Weighted cluster bounds for the Kondo–Heisenberg model on the checkerboard lattice at n = 1

Spin-½ electrons move on an infinite two-dimensional lattice with sites A and B in each cell. Each site i also has a localized spin ½, labelled i′. Each cell's bonds, with the far end's cell offset in brackets, are of two types:
  α (sides): A–B, A–B(1,0), B–A(0,1), A–B(1,−1)
  β (diagonals): A–A(1,0), B–B(0,1)
Each site has six bonds.

  H = Σ_bonds [−t T_ij + J′ S_i′·S_j′] + Σ_sites J_K S_i·S_i′,

with T_ij = Σ_σ (c†_iσ c_jσ + h.c.), n_i = n_i↑ + n_i↓ and S_i the spin at i. Here t = 1, J′ = 0.2 and J_K = 0.5. There is n = 1 electron per site, and e is the ground-state energy per site. How well do clusters of 2 to 6 sites bound e from below?

Bounds are rounded outwards (lower ones down, upper ones up), and levels are rounded down unless marked “about”. Unless stated otherwise, gaps and percentages come from the printed numbers.

Single bonds. Sharing each site's terms equally among its bonds writes H as a sum of two-site operators h.
  α, 4 per cell: h = −T_12 + 0.2 S_1′·S_2′ + (1/12)(S_1·S_1′ + S_2·S_2′). With N = 0 to 4 electrons the lowest levels are −0.15, −1.1507, −2.1513, −1.1507 and −0.15.
  β, 2 per cell: the same h as α.
The minima add, so e ≥ [4 × (−2.1513) + 2 × (−2.1513)]/2 = −6.4539.

Upper bounds come from trial states. Uncorrelated sites, filled at random so as to minimize just the on-site terms, have energy −0.375. A Fermi sea among frozen local spins (hardly any net spin) gives e ≤ −2.0546. Separate strips holding 2/3 of the bonds, in matrix-product states of bond dimension 50, give e ≤ −1.6577. A gap is the distance from a lower bound to −2.0546, relative to the energy −0.375 + 2.0546 = 1.6796 gained over the uncorrelated sites.

Anderson's clusters. Averaging a ground state over the lattice's symmetries keeps its energy and gives equivalent terms equal means. All sites are equivalent. So if a cluster operator h has the same total coefficient, for each type of term, as one cell of H − μ Σ n_i, then 2e − 2μ = ⟨h⟩, which is at least the lowest level λ of h over all sectors of particle number and Sᶻ. Each bound has its own best μ, and a cluster's means refer to a mixture of the lowest states of h with the right density. The table gives the lower bound on e when each total is shared equally, and when the shares are optimized. Sites are named by position, so B10 is site B of cell (1,0).
row | sites | shape | bonds | largest sector | equal weights | optimized | gap | seconds
(a) | A01 B10 A11 | triangle | 2α 1β | 56 | −3.2803 | −3.2803 | 73% | <0.1
(b) | A01 B10 A11 B11 | complete graph | 4α 2β | 346 | −2.2769 | −2.2769 | 13% | 0.1
(c) | A01 B01 B10 A11 B11 | four triangles, one dangling site | 5α 2β | 2252 | −2.8602 | −2.2652 | 13% | 2
(d) | A01 A02 B10 A11 B11 A12 | five triangles | 6α 3β | 15184 | −2.6184 | −2.2568 | 12% | 65
With equal weights (c) and (d) each lose to some smaller cluster. Optimized, (c) with 5 sites beats every equal-weight row.

Number the sites as listed, from 1. Row (c) has bonds α 12 13 15 34 45, β 14 35. In its certificate, at μ = 1.86, h is the sum over rows of the coefficient times the average of the operators.
operators | equal share | mean at equal shares (uncertified) | optimized coefficient, rounded
T_ij on α bonds, total −4:
  T_12 | 1/5 | 1.49 | −0.06
  T_13, T_15 | 2/5 | 0.51 | −2.03
  T_34, T_45 | 2/5 | 0.44 | −1.91
T_ij on β bonds, total −2:
  T_14 | 1/2 | 1.02 | −1.06
  T_35 | 1/2 | 1.56 | −0.94
S_i·S_i′, total 1:
  S_1·S_1′ | 1/5 | −0.02 | 0.55
  S_2·S_2′ | 1/5 | −0.05 | 0
  S_3·S_3′, S_5·S_5′ | 2/5 | −0.06 | 0.27
  S_4·S_4′ | 1/5 | −0.36 | 0.18
S_i′·S_j′ on α bonds, total 0.8:
  S_1′·S_2′ | 1/5 | −0.60 | 0.05
  S_1′·S_3′, S_1′·S_5′ | 2/5 | 0.002 | 0.44
  S_3′·S_4′, S_4′·S_5′ | 2/5 | −0.01 | 0.31
S_i′·S_j′ on β bonds, total 0.4:
  S_1′·S_4′ | 1/2 | −0.38 | 0.26
  S_3′·S_5′ | 1/2 | −0.73 | 0.14
n_i, total −3.72:
  n_1 | 1/5 | 0.82 | −0.92
  n_2 | 1/5 | 1.51 | 0
  n_3, n_5 | 2/5 | 0.80 | −1.86
  n_4 | 1/5 | 1.07 | −0.94
With 0, 1, 2, … electrons the lowest levels are about −0.30, −4.22, −8.11, −8.17, −8.247, −8.251, −8.253, −8.203, −8.19, −8.06, −7.74. The proved minimum gives e ≥ [−8.2529 + 1.86 × 2]/2 ≥ −2.2665. A separate certificate, not shown, has less rounded coefficients, and its own minimum over all particle numbers gives −2.2652. Equal weights let ⟨T_12⟩ exceed ⟨T_34⟩ by 1.05, and the optimum brings both to about 0.54.

Reweighting (c) gains 0.5950, or 74% of its gap at equal weights. By the unrounded bounds of separate runs, reweighting only T_ij gives 32% of that gain, only n_i gives 26% and only S_i·S_i′ with S_i′·S_j′ gives 7%. Reweighting all but T_ij gives 36%, all but n_i gives 38% and all but S_i·S_i′ with S_i′·S_j′ gives 93%.

The gap 0.2106 of (c) splits among the terms of H by the difference of their uncertified means:
term | coefficient per site | mean in the bound | in the best trial state | part of the gap
T_ij on α bonds | −2 | 0.5413 | 0.7260 | −0.3694
T_ij on β bonds | −1 | 0.9124 | 0.5437 | 0.3687
S_i·S_i′ | 0.5 | −0.3477 | −0.0180 | 0.1649
S_i′·S_j′ on α bonds | 0.4 | −0.0963 | −0.2500 | −0.0615
S_i′·S_j′ on β bonds | 0.2 | −0.2892 | 0.2500 | 0.1078
These approximate parts add up to 0.2105.

Result: −2.2568 ≤ e ≤ −2.0546, a gap of 12%. The lower bound comes from row (d), by a separate certificate that is not shown.